The best shape of cluster for the Hubbard model with exchange on the honeycomb lattice at n = 1

Spin-½ electrons move on an infinite two-dimensional lattice with sites A and B in each cell. Each cell's bonds, with the far end's cell offset in brackets, are A–B, B–A(1,0), B–A(0,1). Each site has three bonds.

  H = Σ_bonds [−t T_ij + J S_i·S_j] + Σ_sites (U/2) q_i²,

with T_ij = Σ_σ (c†_iσ c_jσ + h.c.), q_i = n_i − 1 and S_i the spin at i. Here t = 1, J = −1 and U = 2. There is n = 1 electron per site, and e is the ground-state energy per site.

Which of these clusters of six sites gives the highest lower bound on e? Sites are named by position, so B10 is site B of cell (1,0).
  (a) A00 B00 A01 B01 B10 A11
  (b) A00 B00 A01 B01 A10 A11
  (c) A00 B00 A01 B01 A10 B10
  (d) A01 B01 A02 B10 A11 B11
  (e) B00 A01 B01 A10 B10 A11

Bounds are rounded outwards (lower ones down, upper ones up), and a tiny safety margin can shift even round values. Gaps come from the printed numbers.

Averaging a ground state over the lattice's symmetries keeps its energy and gives equivalent terms equal means. All sites are equivalent. So if a cluster operator h has the same total coefficient, for each type of term, as one cell of H, then 2e = ⟨h⟩, which is at least the lowest level λ of h over all sectors of particle number and Sᶻ. Particle–hole symmetry makes a chemical potential unnecessary. A cluster's means refer to the lowest state of h, or to a mixture if there are several. A cell has three bonds, so with the sites numbered as listed, equal weights are:
cluster | bonds | shape | weight of a bond | of a site
(a) | 12 23 34 46 56 | path | 3/5 | 1/3
(b) | 12 23 25 34 46 | tree | 3/5 | 1/3
(c) | 12 23 25 34 56 | tree | 3/5 | 1/3
(d) | 12 23 25 45 56 | tree | 3/5 | 1/3
(e) | 12 14 23 36 45 56 | 6-ring | 1/2 | 1/3

Upper bounds come from trial states. Uncorrelated sites, filled at random so as to minimize just the on-site terms, have energy 0. A Hartree–Fock state with no appreciable local spins and about equal densities on all sites gives e ≤ −0.9195. Separate strips holding 11/12 of the bonds, in matrix-product states of bond dimension 50, give e ≤ −0.7615. A gap is the distance from a lower bound to −0.9195, relative to the energy 0.9195 gained over the uncorrelated sites.

N lists the particle numbers in one optimal mixture, with uncertified probabilities.
cluster | equal weights | optimized weights | gap | N | seconds
(a) | −1.3214 | −1.2622 | 37% | 6 | 0.3
(b) | −1.2223 | −1.0962 | 19% | 4 (0.050), 5 (0.077), 6 (0.747), 7 (0.076), 8 (0.050) | 0.8
(c) | −1.2923 | −1.0942 | 19% | 6 | 0.6
(d) | −1.1886 | −1.0837 | 18% | 6 | 0.3
(e) | −1.2621 | −1.2621 | 37% | 6 | 0.2

Cluster (d) is best either way. More bonds do not settle it: (e) has 6, against 5 in (d). Reweighting helps (c) most, by 0.1981.

The weights of (a) round to
  h = −0.51(T_12 + T_56)/2 − 1.5(T_23 + T_46)/2 − 0.99 T_34 − 0.52(S_1·S_2 + S_5·S_6)/2 − 1.5(S_2·S_3 + S_4·S_6)/2 − 0.98 S_3·S_4 + 0.09(q_1² + q_5²)/2 + 0.67(q_2² + q_6²)/2 + 1.24(q_3² + q_4²)/2.
With 0, 1, 2, … electrons the lowest levels are about 2.00, 0.04, −1.27, −1.92, −2.33, −2.46, −2.524, −2.46, −2.33, −1.92, −1.27, 0.04, 2.00. The proved minimum gives e ≥ −2.5244/2 = −1.2622.

The weights of (c) round to
  h = −0.79 T_12 − 1.96(T_23 + T_25)/2 − 0.25(T_34 + T_56)/2 − 0.52 S_1·S_2 − 1.9(S_2·S_3 + S_2·S_5)/2 − 0.58(S_3·S_4 + S_5·S_6)/2 − 0.01 q_1² + 1.36 q_2² + 0.65(q_3² + q_5²)/2.
The levels are about 2.00, −0.50, −1.79, −2.06, −2.181, −2.186, −2.190, −2.186, −2.181, −2.06, −1.79, −0.50, 2.00. The proved minimum gives e ≥ −2.1896/2 = −1.0948. A separate certificate, not shown, has less rounded coefficients, and its own minimum over all particle numbers gives −1.0942.

For (d), h is the sum over rows of the coefficient times the average of the operators.
operators | equal share | mean at equal shares (uncertified) | optimized coefficient, rounded
T_ij, total −3:
  T_12, T_23, T_45, T_56 | 4/5 | 1.28 | −1.83
  T_25 | 1/5 | 0.82 | −1.17
q_i², total 2:
  q_1², q_3², q_4², q_6² | 2/3 | 0.34 | −0.03
  q_2², q_5² | 1/3 | 0.50 | 2.03
S_i·S_j, total −3:
  S_1·S_2, S_2·S_3, S_4·S_5, S_5·S_6 | 4/5 | −0.15 | −1.49
  S_2·S_5 | 1/5 | −0.05 | −1.51
The levels are about 2.00, −0.36, −1.51, −1.91, −2.152, −2.160, −2.167, −2.160, −2.152, −1.91, −1.51, −0.36, 2.00. The proved minimum gives e ≥ −2.1675/2 ≥ −1.0838. A separate certificate with less rounded coefficients gives −1.0837. Equal weights let ⟨T_12⟩ exceed ⟨T_25⟩ by 0.46, and the optimum brings both to about 1.12.

The gap 0.1642 of (d) splits among the terms of H by the difference of their uncertified means:
term | coefficient per site | mean in the bound | in the best trial state | part of the gap
T_ij | −1.5 | 1.122 | 1.050 | 0.108
q_i² | 1 | 0.427 | 0.500 | 0.073
S_i·S_j | −1.5 | −0.114 | −0.103 | −0.017

Two shapes can share H, each adding its own λ. Pairing (d) with (a), (b), (c) or (e) gains nothing at this precision.

Result: −1.0837 ≤ e ≤ −0.9195, a gap of 18%. The lower bound comes from the separate certificate for cluster (d).

With U and J set to zero, the optimized bounds become (a) −2.0001, (b) −1.7321, (c) −1.7321, (d) −1.7321 and (e) −2.0001, so now (b), (c) and (d) tie for best.